Bose–Bose mixture on the sodalite net at filling 3/4 + 1/4

Each site of the infinite sodalite net (the corners and edges of space-filling truncated octahedra) holds any number of bosons a and b, with n = n_a + n_b. A site has 4 neighbours.
H = −Σ_⟨ij⟩ K_ij + Σ u_i, with K_ij = a_i†a_j + ¼b_i†b_j + h.c. and u = 2n_a(n_a − 1) + 2n_b(n_b − 1) + 6n_a n_b.
Bound e, the lowest energy per site at mean density ⟨n_a⟩ = 3/4 and ⟨n_b⟩ = 1/4.

Bounds and percentage ranges are rounded outwards (lower ends down, upper ends up). Gaps and other percentages come from the printed numbers.

Anderson's bound writes H as a sum of overlapping cluster Hamiltonians h, each at least its lowest level. A chemical potential handles the density: replacing u by v = u + 1.4n_a − 1.3n_b shifts e by 0.725. Each h conserves N = Σ n, so small N can be diagonalized (levels at or near the minimum are rounded down, to certified floors). For the tail of large N, h is bounded by a sum of one-site floors, since K_ij ≤ κ_i + κ_j with κ = n_a + ¼n_b, and minimizing over the composition gives u ≥ 2n² − 2n. Of the coefficients of n_a and n_b, the lower is used for n.
A bond has h = −K₁₂ + ¼(v₁ + v₂). On |a, a⟩, |a², 0⟩ (symmetrized) it is [0.7, −2; −2, 1.7]. For N = 0…3 the lowest levels, with their (N_a, N_b), are 0, −0.65 (1, 0), −0.8616 (2, 0), −0.596 (3, 0). For whole n the floor is 0.5n² − 1.15n ≥ 0.6n − 1.5 on each end, so h ≥ 0.6N − 3, which is at least −0.6 from N = 4 on. So e ≥ −0.725 + 2 × (−0.8616) ≥ −2.449.

For the star of bonds around a site, let h be 0.61u + 0.35n_a − 0.91n_b at the centre, plus the mean of 0.39u + 0.93n_a − 0.32n_b − 2K over its 4 neighbours. For N = 0…10 the lowest levels, with their (N_a, N_b), are 0, −0.979 (0, 1), −1.174 (0, 2), −1.336 (3, 0), −1.448 (4, 0), −1.4511 (0, 5), −1.349 (6, 0), −1.145 (7, 0), −0.841 (8, 0), −0.438 (0, 9), 0.05 (0, 10). For whole n the floor is 1.22n² − 2.87n ≥ 0.6n − 2.25 on the centre and 0.195n² − 0.4625n ≥ 0.6n − 1.4325 on each of 4 tips, so h ≥ 0.6N − 7.98, which is at least −1.38 from N = 11 on. The stars add up to H with u replaced by u + 1.28n_a − 1.23n_b, so e ≥ −0.6525 − 1.4511 ≥ −2.104.

Trial states bound e from above. The best Gutzwiller product of one-site states that was found without phase separation has probabilities P(0), P(1), … ≈ 0.225, 0.570, 0.185, 0.019, 0.001, <0.001, … with |⟨a⟩| = 0.81 and |⟨b⟩| = 0.43. From its unrounded amplitudes, on-site energy 1.103 and hopping −2.807 give e ≤ −1.704. Products of clusters of 2 sites, holding 1/4 of the bonds, give −1.719. Those of 3 sites, holding 1/3 of the bonds, give −1.725. Separating the species, each at density 1, in a cluster product and a Mott state dressed with particle–hole pairs, gives 3/4 × (−2.533) + 1/4 × (−0.113), or e ≤ −1.928.

In the table, a cluster's bonds first have equal weights within a class, each with its share of its ends. Then each u, n_a, n_b and bond gets its own weight. The chemical potential is optimized for every entry. Sectors up to the listed N are certified one by one, on symmetric states, which hold the lowest level by Perron–Frobenius. Gaps from the reweighted bounds to −1.928 are relative to T = 2.82, the size of the retained hopping energy in the phase-separated state.
clusters | sites | N ≤ | states in the largest sector | e ≥ (equal) | e ≥ (reweighted) | gap | seconds
bonds | 2 | 18 | 50 | −2.446 | −2.446 | 18% | 0.8
pairs of adjacent bonds | 3 | 7 | 78 | −2.259 | −2.249 | 11% | 0.3
4-rings | 4 | 8 | 177 | −2.173 | −2.173 | 8.7% | 0.3
stars | 5 | 10 | 983 | −2.111 | −2.104 | 6.2% | 2

Once averaged over the lattice's symmetries, a state has the same ⟨n⟩, ⟨u⟩ and ⟨K⟩ throughout each class, and reweighting exploits that. The optimum of the equally weighted stars has these uncertified averages:
part | averages | its best share of the class's u or K
α: 1 site of degree 4 | ⟨n⟩ = 1.00, ⟨u⟩ = 0.90 | 0.61
β: 4 sites of degree 1 | ⟨n⟩ = 1.00, ⟨u⟩ = 0.78 | 0.39
4 bonds α–β | ⟨K⟩ = 1.47 | 1.00
After reweighting, ⟨u⟩ = 0.85 on sites and ⟨K⟩ = 1.47 on bonds. Leaving the weights of n or of u unoptimized gives −2.106 or −2.110. With all weights free, also making equivalent sites agree on every P(n) up to n = 4 adds nothing visible. At the reweighted optimum (−2.104) the 5-site cluster has N = 5. Thus −2.104 ≤ e ≤ −1.928, and the Gutzwiller bound is too high by 7.9% to 15% of T.

With the hopping scaled by s, using reweighted stars:
s | e ≥ | Gutzwiller e ≤
1/4 | −0.167 | −0.013
1/2 | −0.709 | −0.419
3/4 | −1.382 | −1.024
5/4 | −2.853 | −2.421
3/2 | −3.619 | −3.161
2 | −5.180 | −4.681
As e is concave in s, the true hopping energy at s = 1 is at least (−5.18 + 1.928)/1 = −3.252 and at most (−1.928 + 0.709)/0.5 = −2.438.